Lehmann's bounds on two ¹A₁ levels of two electrons on charges 1/2, 3/2, 1/2, 1/2 and 1/2 (centred square, R = 2.5 bohr)

Two electrons move in the continuum around fixed point charges: X(2), X(3), X(4) and X(5) go round a square, at a distance R from X(1) at its centre, where R = 2.5. In atomic units Ĥ = h₁ + h₂ + 1/r₁₂, with h = −∇²/2 − (1/2)/r_X(1) − (3/2)/r_X(2) − (1/2)/r_X(3) − (1/2)/r_X(4) − (1/2)/r_X(5). Energies omit the Coulomb energy among the centres, 3·(1/4)/2.5 + (3/4)/2.5 + 2·(1/4)/3.536 + 2·(3/4)/3.536 + (1/4)/5 + (3/4)/5 ≈ 1.366. The point group is C2v, with X(1) at (0, 0, −0.71), X(2) at (0, 0, 1.79), X(3) at (0, 2.50, −0.71) and X(4) at (0, 0, −3.21) and the others placed by symmetry. In the sector ¹A₁ (totally symmetric), the levels are E₀ ≤ E₁ ≤ …, with each multiplet counted once. Enclose the lowest few together.

Energy bounds are rounded outwards (lower ones and ρ down, upper ones up), and certified gaps are rounded up. The height above E₀ and its percentage come from the printed bounds.

The states of h below −0.309 are counted by the eigenvalues above 1 of its Birman–Schwinger kernel. Expanding that in 1425 Sturmians, with a bound on the rest, shows that eigenvalue number 28 is at most 0.972, so there are only 27: 12×a₁ + 6×b₂ + 6×b₁ + 3×a₂. Gaussian orbitals |i⟩ approximate those, and 2×b₁ + 4×a₁ + b₂ more allow for correlation. Bounds on their residuals prove h ≥ Σ eᵢ|i⟩⟨i| − 0.309(1 − P), where P projects on all 34. These are the main ones used below, with their radius about the centre of charge, their mean inverse distance from each kind of centre (which shows where they sit) and their e:

orbital | √⟨r²⟩ | ⟨1/r_X(1)⟩ | ⟨1/r_X(2)⟩ | ⟨1/r_X(3)⟩ | ⟨1/r_X(4)⟩ | e
1a₁ | 2.00 | 0.43 | 1.46 | 0.29 | 0.21 | −1.7223
2a₁ | 2.22 | 0.74 | 0.46 | 0.40 | 0.40 | −1.1400
3a₁ | 3.5 | 0.41 | 0.33 | 0.30 | 0.62 | −0.7537
4a₁ | 3.8 | 0.36 | 0.37 | 0.32 | 0.21 | −0.7146
5a₁ | 4.2 | 0.31 | 0.35 | 0.31 | 0.21 | −0.5977
6a₁ | 4.5 | 0.30 | 0.27 | 0.24 | 0.22 | −0.5342

Without repulsion a configuration has its bare energy, the sum of its e. A state with an electron outside P is only known to lie above −1.7223 − 0.309 = −2.0313, a ceiling on every bound from these orbitals. Bazley's projection restores part of the repulsion: by Cauchy–Schwarz, 1/r₁₂ is at least the operator that is (Q r₁₂ Q)⁻¹ on a set Q of configurations and 0 elsewhere, so that replacement lowers every level.

Alone in Q, a configuration is lifted by 1/⟨r₁₂⟩, which is less than its true ⟨1/r₁₂⟩, while the others stay at their bare energies. The lowest few are:

sector | configuration | bare | ⟨r₁₂⟩ | bare + 1/⟨r₁₂⟩ | ⟨1/r₁₂⟩
¹A₁ | (1a₁)² | −1.7223 − 1.7223 = −3.4446 | 1.509 | −2.78 | 0.911
¹A₁ | 1a₁ 2a₁ | −1.7223 − 1.1400 = −2.8623 | 2.968 | −2.53 | 0.464
¹A₁ | 1a₁ 3a₁ | −1.7223 − 0.7537 = −2.4760 | 4.327 | −2.24 | 0.330
¹A₁ | 1a₁ 4a₁ | −1.7223 − 0.7146 = −2.4369 | 3.566 | −2.16 | 0.372
¹A₁ | 1a₁ 5a₁ | −1.7223 − 0.5977 = −2.3200 | 3.990 | −2.07 | 0.332
¹A₁ | (2a₁)² | −1.1400 − 1.1400 = −2.2800 | 2.711 | −1.91 | 0.489
¹A₁ | 1a₁ 6a₁ | −1.7223 − 0.5342 = −2.2565 | 4.554 | −2.04 | 0.274

That projection supplies a ρ ≤ Eₙ. Take the lowest n Ritz functions ψ of K correlated Gaussians, with upper bounds λ and residuals r = (Ĥ − λ)ψ. If their matrix of (Ĥ − x)(Ĥ − ρ) has k negative eigenvalues, then at least k levels lie between x and ρ, so Eₙ₋ₖ > x. That is Lehmann's bound. Even with half its kinetic energy, h is certified to stay above −3.3. So with T the electrons' kinetic energy and any s > 0, Ĥ + c ≥ (T + s)/2 for c = 6.6 + s/2. Dividing the product by Ĥ + c gives a weighted bound, in which (ρ + c)μ takes the place of ‖r‖² when x is near λ, for a certified μ ≥ 2⟨r|(T + s)⁻¹|r⟩. For comparison, "one by one" estimates the gap from applying that to single functions from the top down, each taking as its ρ the better of the result for the level above and Bazley's bound on it.

¹A₁ has 16·17/2 (a₁⊗a₁) + 7·8/2 (b₂⊗b₂) + 8·9/2 (b₁⊗b₁) + 3·4/2 (a₂⊗a₂) = 206 configurations. With Q made from the lowest orbitals:

orbitals | size of Q | E₀ ≥ | E₁ ≥ | E₂ ≥
1 | 1 | −2.8623 | −2.7820 | −2.4760
2 | 3 | −2.7865 | −2.4826 | −2.4760
3 | 4 | −2.7856 | −2.4821 | −2.4760
4 | 5 | −2.7844 | −2.4820 | −2.4760
6 | 12 | −2.7770 | −2.4799 | −2.3200
9 | 21 | −2.7720 | −2.4762 | −2.2565
13 | 38 | −2.7707 | −2.4743 | −2.2002
27 | 126 | −2.7666 | −2.4722 | −2.1972
30 | 160 | −2.7617 | −2.4684 | −2.1935
34 | 206 | −2.7414 | −2.4581 | −2.1879

Take n = 2, ρ = −2.188, s = 2 and c = 7.6. In brackets is each Ritz value's gap to its weighted lower bound, with both rounded outwards:

K | λ₀ | λ₁ | seconds
8 | −2.689 (0.540) | −2.407 (0.624) | 0.7
16 | −2.705 (0.118) | −2.426 (0.337) | 1.5
32 | −2.709 (0.031) | −2.434 (0.081) | 3.5
64 | −2.7105 (0.0052) | −2.436 (0.015) | 10
128 | −2.71076 (0.00068) | −2.4363 (0.0020) | 34
256 | −2.710789 (0.000085) | −2.43635 (0.00026) | 130

At K = 256, the certified gaps compare with the estimates from the matrix's diagonal alone:

level | ‖r‖²/(ρ − λ) | unweighted gap | μ(ρ + c)/(ρ − λ) | weighted gap | one by one
E₀ | 0.0403/0.522789 ≈ 0.077 | 0.081 | 8.10×10⁻⁶·5.412/0.522789 ≈ 8.4×10⁻⁵ | 0.000085 | 0.00015
E₁ | 0.0420/0.24835 ≈ 0.17 | 0.17 | 1.16×10⁻⁵·5.412/0.24835 ≈ 0.00025 | 0.00026 | 0.00025

level | leading configurations (uncertified) | best enclosure | height above E₀
E₀ | (1a₁)² 73%, 1a₁ 2a₁ 21% | [−2.710874, −2.710789] | —
E₁ | 1a₁ 2a₁ 60%, 1a₁ 3a₁ 19% | [−2.43661, −2.43635] | [0.274179, 0.274524] (±0.063%)